Random isotopes in a harmonic two-sublattice honeycomb lattice: the zero-point energy

Atoms of mass 1 on the infinite two-sublattice honeycomb lattice (every bond joins an A to a B) have one displacement x each. An A site (1/2 of all) has 3 neighbours, and a B site has 3 neighbours. A bond costs ½K(x_i − x_j)², with K = 1. Independently, with probability 1/2, each A atom has its mass multiplied by 1/2.
Bound the quantum ground-state energy per atom, e, with ħ = 1.

Bounds and ranges, including those in percent, are rounded outwards (lower ends down, upper ends up). Gaps and other percentages come from the printed bounds.

Let ξ = 1 or 2 be the factor on an A atom's inverse mass, so that ξ_k = ⟨ξᵏ⟩ = 3/2, 5/2, 9/2, 17/2. With D the force-constant matrix in mass-weighted coordinates, e = ½ tr √D per atom. This is 0.8178214 to 0.8178548 if every ξ = 1, and 0.9890227 to 0.9890618 if every ξ = 2. It is jointly concave in the ξ's and, as a trace norm, jointly convex in their square roots. By Jensen's inequality, the uniform crystal with ξ = 3/2 gives e ≤ 0.910343, and that with ξ = 1.457 ≤ ⟨√ξ⟩² gives e ≥ 0.902991. With Φ the force constants, D has the spectrum of D′ = √Φ M⁻¹ √Φ, which is linear in the ξ's. Raising one ξ lowers D′^(−1/2), and with it the slope of e in any other, so e is also concave in the probability. Two pure domains thus give e ≥ 1/2 × 0.8178214 + 1/2 × 0.9890227 ≥ 0.903422.

At most μ₀ = 1 mode per atom can have ω > 0. The moments μ_k = tr Dᵏ per atom are sums over closed walks on the atoms. Staying has the weight 3/m on A and 3/m on B, and stepping along a bond −K/m. Using one A atom j times brings a factor ξ_j:
μ₁ = 3/2 + (3/2)ξ₁ = 15/4
μ₂ = 9/2 + 3ξ₁ + (9/2)ξ₂ = 81/4
μ₃ = 27/2 + (27/2)ξ₁ + (27/2)ξ₂ + (27/2)ξ₃ = 513/4
μ₄ = 81/2 + 54ξ₁ + 63ξ₂ + 6ξ₁² + 54ξ₃ + (81/2)ξ₄ = 3519/4

Now 2e sums ω over the modes, and μ_k sums ω²ᵏ. By Hölder's inequality, e ≤ ½√(μ₀μ₁) ≤ 0.9683 and e ≥ ½√(μ₁³/μ₂) ≥ 0.8068. Polynomials that are nonnegative for ω ≥ 0 and have no odd power beyond ω, summed over the modes, do better:
(ω − 1.5)²(ω − 2.5)²(ω² + 8ω + 19.75) = ω⁶ − 20.75ω⁴ + 238.1875ω² − 480ω + 277.734375 ≥ 0, so 960e ≤ 277.734375μ₀ + 238.1875μ₁ − 20.75μ₂ + μ₃, or e ≤ 0.9157.
ω(ω − 2)²(ω − 2.5)²(404ω³ + 3636ω² + 11821ω + 14580) = 404ω⁸ − 8682ω⁶ + 72845.25ω⁴ − 360575ω² + 364500ω ≥ 0, so 729000e ≥ 360575μ₁ − 72845.25μ₂ + 8682μ₃ − 404μ₄, or e ≥ 0.8711.

Such polynomials with n double roots need the moments up to μ_2n, and the best roots are Gauss nodes. The moments are exact, from an expansion in the fluctuations of ξ with the listed number of terms.
n | μ_2n/μ_(2n−1) | terms | e ≥ | e ≤ | gap/upper bound | seconds from n − 1 to n
2 | 6.86 | 28 | 0.878 | 0.915 | 4.0% | 0.002
3 | 7.38 | 96 | 0.8937 | 0.9074 | 1.5% | 0.002
4 | 7.62 | 262 | 0.8981 | 0.9054 | 0.81% | 0.003
5 | 7.76 | 749 | 0.9007 | 0.9045 | 0.42% | 0.004
6 | 7.87 | 1868 | 0.90163 | 0.90408 | 0.27% | 0.006
8 | 8.01 | 12310 | 0.90264 | 0.90375 | 0.12% | 0.03
10 | 8.12 | 77594 | 0.90302 | 0.90363 | 0.068% | 0.2
12 | 8.20 | 477636 | 0.90320 | 0.90357 | 0.041% | 2
14 | 8.26 | 2891432 | 0.903298 | 0.903536 | 0.026% | 13
The moments haven't caught up with the lower bound from uniform crystals, and 0.903422 ≤ e ≤ 0.903536.

The random mixture lies at most 0.013% above two pure domains. At other probabilities, with n = 13 or the domains for the lower bound:
probability | μ₁ | μ₂ | e ≥ | e ≤ | excess over domains
0.1 | 3.15 | 13.65 | 0.834941 (domains) | 0.835046 | at most 0.013%
0.25 | 3.375 | 16.125 | 0.860621 (domains) | 0.860741 | at most 0.014%
0.75 | 4.125 | 24.375 | 0.946222 (domains) | 0.946340 | at most 0.013%
0.9 | 4.35 | 26.85 | 0.971902 (domains) | 0.972004 | at most 0.011%